Casimir bounds for Ni₅Cu₃Cr as a 9-site fragment of the honeycomb lattice

Sites 1, 4, 5, 6, 9 are Ni²⁺ (s = 1); sites 2, 3, 8 are Cu²⁺ (s = 1/2); site 7 is Cr³⁺ (s = 3/2). H = Σ J Sᵢ·Sⱼ over 8 bonds (model values, cm⁻¹):
J = 60 on 2–4, 3–4, 8–9
J = 20 on 1–2, 3–5
J = 12 on 4–6, 6–7
J = 10 on 7–8
Bound E₀, the lowest of its 7776 energies, by splitting H into solvable pieces.

Bounds are rounded outwards (lower ones down, upper ones up). Gaps, the slack and its shares come from the printed numbers.

If H is a sum of pieces, E₀ is at least the sum of their lowest eigenvalues. S(A) sums the spins on the sites A, so S(A)² = Σ s(s+1) + 2Σ Sᵢ·Sⱼ. Two such spins of sizes a and b, coupled to c (written a ⊗ b → c), have S(A)·S(B) = [c(c+1) − a(a+1) − b(b+1)]/2. Images are under (1 5)(2 3).

Minimizing each bond, E₀ ≥ −2×20×(1/2)×(1 + 1) − 3×60×(1/2)×(1 + 1) − 12×1×(1 + 1) − 12×1×(3/2 + 1) − 10×(1/2)×(3/2 + 1) = −286.5. That would need S₄·S(2,3,6) = −2×1 − 2 = −4, below its minimum −3.

A star is a site with some of its neighbours. A linear program shares the couplings among stars:
  20 S₂·S(1,4) ≥ −20×(1/2)×(2 + 1) = −30; likewise S₃·S(4,5)
  40 S₄·S(2,3) ≥ −40×1×(1 + 1) = −80
  12 S₆·S(4,7) ≥ −12×1×(5/2 + 1) = −42
  10 S₈·S(7,9) ≥ −10×(1/2)×(5/2 + 1) = −17.5
  50 S₈·S₉ ≥ −50×(1/2)×(1 + 1) = −50
Pairs in several pieces get their full J: 40 + 20 = 60 on 2–4; 50 + 10 = 60 on 8–9 (and pairs equivalent by symmetry). So E₀ ≥ −2×30 − 80 − 42 − 17.5 − 50 = −249.5.

Any state's mean energy bounds E₀ from above. A collinear state with 2, 3, 6, 8 down satisfies every bond and gives −3×30 − 18 − 12 − 2×10 − 7.5 = −147.5. In a coupled state Sᵢ acts as gᵢS(A) (projection theorem), with g = 1 at first. Joining A to B adds the energy K times the product S(A)·S(B), where K = Σ J gᵢgⱼ over the bonds between them:
  Align S(2,3) to 1: g = 1/2.
  S₈ with S₉, 1/2 ⊗ 1 → 1/2: product (0.75 − 0.75 − 2)/2 = −1, K = 60, energy −60; g scales by (0.75 − 1)/0.75 = −1/3 and 4/3.
  S(2,3) with S₄, 1 ⊗ 1 → 0: product (0 − 2 − 2)/2 = −2, K = 2×60×(1/2) = 60, energy −120.
  S₆ with S₇, 1 ⊗ 3/2 → 1/2: product (0.75 − 2 − 3.75)/2 = −2.5, K = 12, energy −30; g scales by (2 − 2.5)/0.75 = −2/3 and 5/3.
  S(6,7) with S(8,9), 1/2 ⊗ 1/2 → 1: product (2 − 0.75 − 0.75)/2 = 0.25, K = 10×(−1/3)×(5/3) = −50/9, energy −25/18.
  S₁ with S₅, 1 ⊗ 1 → 0: product (0 − 2 − 2)/2 = −2, K = 0, energy 0.
So E₀ ≤ −60 − 120 − 30 − 25/18 = −3805/18, with S = 1 carried by S(6,7,8,9).

method | certified E₀ | relative gap to −226.13
8 bonds | ≥ −286.50 | 27%
+ 9 stars | ≥ −249.50 | 10%
+ mixtures of S(A)², S(B)², S(A)·S(B) (0.5 s) | ≥ −249.50 | 10%
SDP, ⟨O†O⟩ ≥ 0 for O linear in the spins (24 moments, <0.1 s) | ≥ −343.08 | 52%
SDP, O quadratic (343 moments, 0.2 s) | ≥ −227.53 | 0.62%
collinear | ≤ −147.50 | 35%
coupled | ≤ −211.38 | 6.5%
diagonalization (blocks ≤ 330, 0.1 s) | −226.14 to −226.13 | 0

Uncertified ⟨Sᵢ·Sⱼ⟩, averaged over images, in the ground state (coupled state in brackets): −0.46 (0.00) on 1–2, −0.90 (−1.00) on 2–4, −0.75 (0.00) on 4–6, −2.33 (−2.50) on 6–7, −0.41 (−0.14) on 7–8, −0.98 (−1.00) on 8–9. The last split's slack, −226.13 + 249.5 = 23.37, divides among its pieces by how far their means in that state (from unrounded correlations) exceed their minima:
piece | mean | minimum | share with images
40 S₄·S(2,3) | −71.8 | −80 | 35%
20 S₂·S(1,4) | −27.1 | −30 | 25%
12 S₆·S(4,7) | −37.0 | −42 | 21%
10 S₈·S(7,9) | −14.0 | −17.5 | 15%
50 S₈·S₉ | −49.21 | −50 | 3%
Rounding makes the shares total 99%.

Diagonalization finds S = 3 for the ground state, not the coupled state's 1. It puts other total spins, led by 2, above −223.50, so at least 2.63 cm⁻¹ higher.